Gap of a frustration-free condensate with 4 modes

N bosons with annihilators a, b, c, d have the Hamiltonian H/N, where H = B₁†B₁ + B₂†B₂ + B₃†B₃ + B₄†B₄ + B₅†B₅ + 2B₆†B₆ and
B₁ = ab − ac
B₂ = ad − c²
B₃ = b² − bc
B₄ = b² − c²
B₅ = bc − c²
B₆ = bd − cd
Bound the least nonzero level Δ as N → ∞.

All bounds are rounded outwards (lower ones down, upper ones up). The percentage width comes from the printed bounds.

H is a sum of positive terms hᵢⱼ, one for each pair of particles. On monomials in the creation operators it acts by differentiation, and is an integer matrix. It conserves n(b) + n(c) + 2n(d). Two particles: H = [[1,−1], [−1,1]] on ab,ac; H = [[1,0,0,−2], [0,4,−1,−2], [0,−2,2,−2], [−1,−2,−1,6]] on ad,b²,bc,c²; H = [[2,−2], [−2,2]] on bd,cd; and H = 0 on any other pair. So a pair term has norm at most 7.519.

Upper bounds. A condensate φ on which every B vanishes has zero energy. Move one boson to an eigenvector of the weighted sum of ∇B∇Bᵀ/|φ|². That state is an eigenstate of H/N up to an error of order 1/√N, so each nonzero eigenvalue x is at least Δ. A search for condensates with low x gave these examples. By amplitudes a:b:c:d,
1:0:0:0 has [[0,0,0,0], [0,1,−1,0], [0,−1,1,0], [0,0,0,1]], x²(x − 1)(x − 2) = 0, so Δ ≤ 1.
0:0:0:1 has [[1,0,0,0], [0,2,−2,0], [0,−2,2,0], [0,0,0,0]], x²(x − 1)(x − 4) = 0, so Δ ≤ 1.
1:1:1:1 has [[1,0,−2,1], [0,9,−9,0], [−2,−9,13,−2], [1,0,−2,1]]/4, x²(2x² − 12x + 9) = 0, so Δ ≤ (6 − 3√2)/2 ≤ 0.8787.
1:2:2:4 has [[16,0,−16,4], [0,57,−57,0], [−16,−57,73,−4], [4,0,−4,1]]/25, x²(25x² − 147x + 114) = 0, so Δ ≤ 0.9193.

Lower bounds. H² sums products of pair terms that coincide (≥ 0), share one particle (T) or are disjoint (R ≥ 0). If T + tR ≥ κH for n particles and some fixed t, averaging over the n-subsets of N particles gives T + tR(n − 3)/(N − 3) ≥ κH(N − 2)/(n − 2). For large N the left side is at most H², so Δ ≥ κ/(n − 2). For n = 3, κ is the least generalized eigenvalue away from the zero mode. On the classes of connected states on which H acts:
a²b,a²c: H = [[2,−2], [−2,2]], T = [[4,−4], [−4,4]], κ = 2
a²d,ab²,abc,ac²: H = [[2,0,0,−2], [0,6,−2,−2], [0,−4,4,−4], [−2,−2,−2,8]], T = [[2,0,2,−6], [0,22,−10,−2], [4,−20,20,−24], [−6,−2,−12,32]], 2κ³ − 18κ² + 43κ − 19 = 0, κ = 0.5687
abd,acd,b³,b²c,bc²,c³: H = [[4,−3,0,0,−2,0], [−3,4,0,0,0,−6], [0,0,12,−2,−2,0], [0,0,−6,8,−4,−6], [−1,0,−6,−4,10,−6], [0,−1,0,−2,−2,18]], T = [[14,−14,0,4,−14,30], [−14,18,0,8,14,−90], [0,0,102,−24,−18,24], [2,4,−72,66,−28,−78], [−7,7,−54,−28,82,−108], [5,−15,24,−26,−36,222]], 105κ⁵ − 3452κ⁴ + 40329κ³ − 199772κ² + 370926κ − 118496 = 0, κ = 0.3982
ad²,b²d,bcd,c²d: H = [[2,0,0,−2], [0,8,−3,−2], [0,−6,6,−6], [−2,−2,−3,10]], T = [[2,0,4,−10], [0,48,−24,0], [8,−48,48,−56], [−10,0,−28,66]], 15κ³ − 207κ² + 704κ − 192 = 0, κ = 0.2983
bd²,cd²: H = [[4,−4], [−4,4]], T = [[16,−16], [−16,16]], κ = 4
So Δ ≥ 0.298.
For n = 4, t = 1, κ is the least generalized eigenvalue away from the zero mode. On the classes of connected states on which H acts:
a³b,a³c: H = [[3,−3], [−3,3]], T + R = [[12,−12], [−12,12]], κ = 4
a³d,a²b²,a²bc,a²c²: H = [[3,0,0,−2], [0,8,−3,−2], [0,−6,6,−6], [−3,−2,−3,10]], T + R = [[6,0,4,−12], [0,56,−28,0], [12,−56,56,−64], [−18,0,−32,76]], 15κ³ − 254κ² + 1168κ − 1120 = 0, κ = 1.296
a²bd,a²cd,ab³,ab²c,abc²,ac³: H = [[6,−4,0,0,−2,0], [−4,6,0,0,0,−6], [0,0,15,−3,−2,0], [0,0,−9,11,−6,−6], [−2,0,−6,−6,13,−9], [0,−2,0,−2,−3,21]], T + R = [[38,−36,0,8,−24,42], [−36,46,0,8,22,−120], [0,0,192,−56,−20,36], [8,8,−168,152,−84,−84], [−24,22,−60,−84,182,−228], [14,−40,36,−28,−76,354]], κ = 1.234
the 9 states connected to a²d²: κ = 1.208
abd²,acd²,b³d,b²cd,bc²d,c³d: H = [[7,−5,0,0,−2,0], [−5,7,0,0,0,−6], [0,0,18,−4,−2,0], [0,0,−12,14,−8,−6], [−2,0,−6,−8,16,−12], [0,−2,0,−2,−4,24]], T + R = [[54,−52,0,12,−32,54], [−52,62,0,8,30,−144], [0,0,294,−96,−18,48], [12,8,−288,258,−156,−78], [−32,30,−54,−156,300,−372], [18,−48,48,−26,−124,492]], κ = 1.149
ad³,b²d²,bcd²,c²d²: H = [[3,0,0,−2], [0,12,−5,−2], [0,−10,10,−10], [−3,−2,−5,14]], T + R = [[6,0,8,−20], [0,144,−80,16], [24,−160,160,−176], [−30,16,−88,180]], 35κ³ − 950κ² + 6496κ − 5632 = 0, κ = 1.011
bd³,cd³: H = [[6,−6], [−6,6]], T + R = [[48,−48], [−48,48]], κ = 8
So Δ ≥ 0.505.

Lower bounds on Δ as n grows. Knabe's version uses only the n-particle gap ε and the pair term's norm, and the other columns are κ/(n − 2):
n | largest matrix | gap ε of H ≥ | Knabe (ε − 7.519)/(n − 2) | t = 0 | t = 1 | t = 100 | seconds
3 | 6 | 2 | none | 0.298 | 0.298 | 0.298 | 0.06
4 | 9 | 2.925 | none | 0.453 | 0.505 | 0.695 | 0.08
5 | 12 | 3.808 | none | 0.550 | 0.613 | 0.754 | 0.09
7 | 20 | 5.567 | none | 0.666 | 0.728 | 0.821 | 0.1
10 | 36 | 8.197 | 0.0847 | 0.732 | 0.798 | 0.8709 | 0.2
15 | 72 | 12.57 | 0.388 | 0.775 | 0.826 | 0.8722 | 0.4
25 | 182 | 21.32 | 0.600 | 0.806 | 0.847 | 0.8733 | 2

So 0.8733 ≤ Δ ≤ 0.8787, a width of 0.61% of the upper bound. A worst state (uncertified) at n = 25, t = 100 has mean composition 38:25:23:14%, against 25:25:25:25% for the best condensate above.